Density-matrix bounds for thionyl fluoride (SOF₂) as the S–F1 bond stretches, (4e, 4o)

The model geometry is Cs, with these bond lengths in Å: each S–F 1.62; S–O 1.44. Angles: F1–S–F2 93°, F1–S–O 107°. From there S–F1 is set to r = 1.4, 1.62, 1.9, 2.3, 2.8 and 3.2 Å, the pieces moving rigidly. At each point H is the Coulomb Hamiltonian of 4 electrons in the 4 natural orbitals of a singlet CASSCF/cc-pVDZ solution, with 19 inner orbitals kept full. This finite model is defined by its integrals in double precision, and its lower bounds say nothing about the continuum.

Orbitals at 1.62 Å (main atomic weights):
1: σ(S–F); F 2p 67%, S 3p 23%
2: σ(S–F); F 2p 78%, S 3p 13%
3: σ*(S–F); S 3p 39%, F 2p 24%, non-valence 14%
4: mixed; S 3p 45%, F 2p 16%, non-valence 28%

E(r) is H's lowest singlet eigenvalue, in millihartree (mEh) from −671.193 hartree. The correlation energy will mean its depth below the restricted Hartree–Fock solution of H that is reached from Φ, the closed-shell determinant of these orbitals with most weight in that state. How do the lower bounds hold up along this path, and do MP2 or coupled cluster fall below them?

Energy bounds are rounded outwards (lower ones down, upper ones up), and MP2, CCSD and CCSD(T) energies towards E. The bounds' gaps, and the percentages that follow, come from the printed numbers, and are rounded up where marked ≤.

⟨H⟩ is linear in the one- and two-electron density matrices (the moments), so its minimum under conditions that every state obeys is a lower bound, here certified in interval arithmetic. The minimizing moments are called the optimum. With annihilators a, occupations n = a†a and their total N, ⟨B†B⟩ ≥ 0 for any linear combination B of monomials aa (D), a†a† (Q) or a†a (G). For aaa (T1) or a†aa (T2), the three-electron terms cancel in ⟨B†B + BB†⟩ ≥ 0. The moments are spin-invariant, and obey the sum rules ⟨X(N − 4)⟩ = ⟨XS_z⟩ = 0 for X = 1 or a†a.

Full CI gives the trial state Ψ, which is numerically exact, so the gaps below are the lower bounds' own slack.
r | natural occupations | weight of Φ | correlation energy | E ≤
1.4 Å | 1.99 1.98 0.03 0.01 | 0.98 | 40.4 | −8.840
1.62 Å | 1.97 1.97 0.03 0.02 | 0.97 | 49.2 | −49.391
1.9 Å | 1.97 1.93 0.07 0.03 | 0.95 | 64.3 | −27.634
2.3 Å | 1.97 1.73 0.28 0.03 | 0.85 | 106 | 14.635
2.8 Å | 1.97 1.36 0.64 0.03 | 0.67 | 180 | 35.461
3.2 Å | 1.97 1.18 0.82 0.03 | 0.58 | 224 | 39.598

Lower bounds, with each gap as a share of the correlation energy:
r | DQ | DQG | DQG+T1 | DQG+T1+T2
1.4 Å | −20.65 (29%) | −8.933 (0.23%) | −8.844 (0.0099%) | −8.841 (≤ 0.0025%)
1.62 Å | −66.98 (36%) | −49.535 (0.29%) | −49.399 (0.016%) | −49.392 (≤ 0.0021%)
1.9 Å | −46.03 (29%) | −27.859 (0.35%) | −27.656 (0.034%) | −27.635 (≤ 0.0016%)
2.3 Å | −3.57 (17%) | 14.321 (0.30%) | 14.568 (0.063%) | 14.634 (≤ 0.00095%)
2.8 Å | 14.7 (12%) | 35.178 (0.16%) | 35.382 (0.044%) | 35.460 (≤ 0.00056%)
3.2 Å | 17.4 (9.9%) | 39.393 (0.092%) | 39.541 (0.025%) | 39.597 (≤ 0.00045%)
mean seconds | 0.02 | 0.04 | 0.04 | 0.1

Next is the DQG optimum, uncertified. An eigenvalue is the least value of a condition's mean square over B with coefficients of norm 1 (– if above −10⁻⁵).
r | DQG gap | largest difference from Ψ's occupations | T1 eigenvalue | T2 eigenvalue | gap closed by T1
1.4 Å | 0.093 | 0.0001 | −0.00014 | −0.00024 | 96%
1.62 Å | 0.144 | 0.0005 | −0.00029 | −0.00047 | 94%
1.9 Å | 0.225 | 0.0003 | −0.00069 | −0.0011 | 90%
2.3 Å | 0.314 | 0.0004 | −0.0012 | −0.0020 | 79%
2.8 Å | 0.283 | 0.0007 | −0.00072 | −0.0020 | 72%
3.2 Å | 0.205 | 0.0015 | −0.00061 | −0.0032 | 72%

At 1.62 Å, Ψ has the leading weights |2200⟩ 0.974, |1111⟩ 0.012, |0220⟩ 0.0047 (digits are occupations of that point's natural orbitals, in order). The DQG optimum violates T1, for example on orbitals 1, 2 [σ(S–F)], 3 [σ*(S–F)] and 4 [mixed]. Take B₁ = a₂↑a₁↓a₁↑, B₂ = a₃↓a₃↑a₂↑ and B₃ = a₄↓a₄↑a₂↑ (braces are anticommutators).
rounded mean of | Ψ | DQG
{B₁†, B₁} = n₁↑n₁↓n₂↑ + (1−n₁↑)(1−n₁↓)(1−n₂↑) = 1 − n₁↑ − n₁↓ − n₂↑ + n₁↑n₁↓ + n₁↑n₂↑ + n₁↓n₂↑ | 0.97374 | 0.97367
{B₂†, B₂} = n₂↑n₃↑n₃↓ + (1−n₂↑)(1−n₃↑)(1−n₃↓) | 0.00760 | 0.00898
{B₃†, B₃} = n₂↑n₄↑n₄↓ + (1−n₂↑)(1−n₄↑)(1−n₄↓) | 0.00623 | 0.00612
{B₁†, B₂} = [n₂↑ + (1−n₂↑)]a†₁↑a†₁↓a₃↓a₃↑ = a†₁↑a†₁↓a₃↓a₃↑ | −0.06864 | −0.07469
{B₁†, B₃} = [n₂↑ + (1−n₂↑)]a†₁↑a†₁↓a₄↓a₄↑ = a†₁↑a†₁↓a₄↓a₄↑ | −0.04160 | −0.04183
{B₂†, B₃} = [n₂↑ + (1−n₂↑)]a†₃↑a†₃↓a₄↓a₄↑ = a†₃↑a†₃↓a₄↓a₄↑ | 0.00644 | 0.00716
For B = B₁ + 20B₂ − 17B₃, the last column gives ⟨B†B + BB†⟩ = 0.97367 + 400×0.00898 + 289×0.00612 − 40×0.07469 + 34×0.04183 − 680×0.00716 = −0.09983, against 0.10381 in Ψ. Alone, this 3×3 block gives E ≥ −49.481, closing 38% of the gap.

At 2.3 Å, where the DQG gap is largest in mEh, Ψ has the leading weights |2200⟩ 0.850, |2020⟩ 0.136, |0202⟩ 0.012. The DQG optimum violates T1, for example on orbitals 1 [σ(S–F2)], 2 [σ(S–F1)], 3 [σ*(S–F1)] and 4 [σ*(S–F2)]. Take B₁ = a₄↑a₂↓a₂↑ and B₂ = a₃↑a₂↑a₁↓.
rounded mean of | Ψ | DQG
{B₁†, B₁} = n₂↑n₂↓n₄↑ + (1−n₂↑)(1−n₂↓)(1−n₄↑) = 1 − n₂↑ − n₂↓ − n₄↑ + n₂↑n₂↓ + n₂↑n₄↑ + n₂↓n₄↑ | 0.14753 | 0.14992
{B₂†, B₂} = n₁↓n₂↑n₃↑ + (1−n₁↓)(1−n₂↑)(1−n₃↑) | 0.00007 | 0.00001
{B₁†, B₂} = −[n₂↑ + (1−n₂↑)]a†₂↓a†₄↑a₃↑a₁↓ = −a†₂↓a†₄↑a₃↑a₁↓ | 0.00267 | 0.00698
In the last column the cross term's size exceeds the Cauchy–Schwarz limit √(0.14992×0.00001) = 0.00122. For B = B₁ − 14B₂, ⟨B†B + BB†⟩ = 0.14992 + 196×0.00001 − 28×0.00698 = −0.04356, against 0.08649 in Ψ. Alone, this 2×2 block gives E ≥ 14.408, closing 28% of the gap.

At 3.2 Å, Ψ has the leading weights |2200⟩ 0.583, |2020⟩ 0.403, |0202⟩ 0.0080. The DQG optimum violates T1, for example on orbitals 1 [σ(S–F2)], 2 [σ(S–F1)], 3 [σ*(S–F1)] and 4 [σ*(S–F2)]. Take B₁ = a₄↓a₄↑a₂↑ and B₂ = a₄↑a₃↓a₁↑.
rounded mean of | Ψ | DQG
{B₁†, B₁} = n₂↑n₄↑n₄↓ + (1−n₂↑)(1−n₄↑)(1−n₄↓) = 1 − n₂↑ − n₄↑ − n₄↓ + n₂↑n₄↑ + n₂↑n₄↓ + n₄↑n₄↓ | 0.41118 | 0.42048
{B₂†, B₂} = n₁↑n₃↓n₄↑ + (1−n₁↑)(1−n₃↓)(1−n₄↑) | 0.00009 | 0.00000
{B₁†, B₂} = −[n₄↑ + (1−n₄↑)]a†₂↑a†₄↓a₃↓a₁↑ = −a†₂↑a†₄↓a₃↓a₁↑ | 0.00486 | 0.00810
In the last column B₂ has a mean square of about zero, which by Cauchy–Schwarz leaves no room for such a cross term. For B = B₁ − 32B₂, ⟨B†B + BB†⟩ = 0.42048 + 1024×0.00000 − 64×0.00810 = −0.09792, against 0.19230 in Ψ. Alone, this 2×2 block, the better of two tried, gives E ≥ 39.420, closing 13% of the gap.

MP2, CCSD (iterated from the CISD amplitudes) and CCSD(T) are floating-point values for the same H, on the restricted Hartree–Fock solution that Φ relaxes to. A value below a lower bound is marked with the first rung that shows it. A ? means that the printed bounds do not decide. Unmarked values lie above E.
r | HOMO–LUMO gap (hartree) | MP2 | CCSD | CCSD(T)
1.4 Å | 1.38 | 3.2 | −8.830 | −8.840 ?
1.62 Å | 1.27 | −33.6 | −49.373 | −49.391 ?
1.9 Å | 0.82 | −4.7 | −27.612 | −27.648 < DQG+T1+T2
2.3 Å | 0.46 | 57.7 | 14.620 < DQG+T1+T2 | 14.554 < DQG+T1
2.8 Å | 0.28 | 104.0 | 35.417 < DQG+T1+T2 | 35.26 < DQG+T1
3.2 Å | 0.21 | 106.7 | 39.559 < DQG+T1+T2 | 39.29 < DQG
CCSD(T) is below this H's exact energy at 1.9 Å, 2.3 Å, 2.8 Å and 3.2 Å, at 3.2 Å by at least 39.597 − 39.29 = 0.307 mEh (0.14% of the correlation energy). CCSD is below this H's exact energy at 2.3 Å, 2.8 Å and 3.2 Å, at 2.8 Å by at least 35.460 − 35.417 = 0.043 mEh (0.024% of the correlation energy).

One point's lower bound and another's upper bound enclose E(3.2 Å) − E(1.62 Å), which the trial energies put at 88.989.
conditions | at least | at most | width over that
DQG | 39.393 − (−49.391) = 88.784 | 39.598 − (−49.535) = 89.133 | 0.39%
DQG+T1 | 39.541 − (−49.391) = 88.932 | 39.598 − (−49.399) = 88.997 | 0.073%
DQG+T1+T2 | 39.597 − (−49.391) = 88.988 | 39.598 − (−49.392) = 88.99 | 0.0022%
DQ proves that 1.62 Å is the lowest of these points in this orbital space.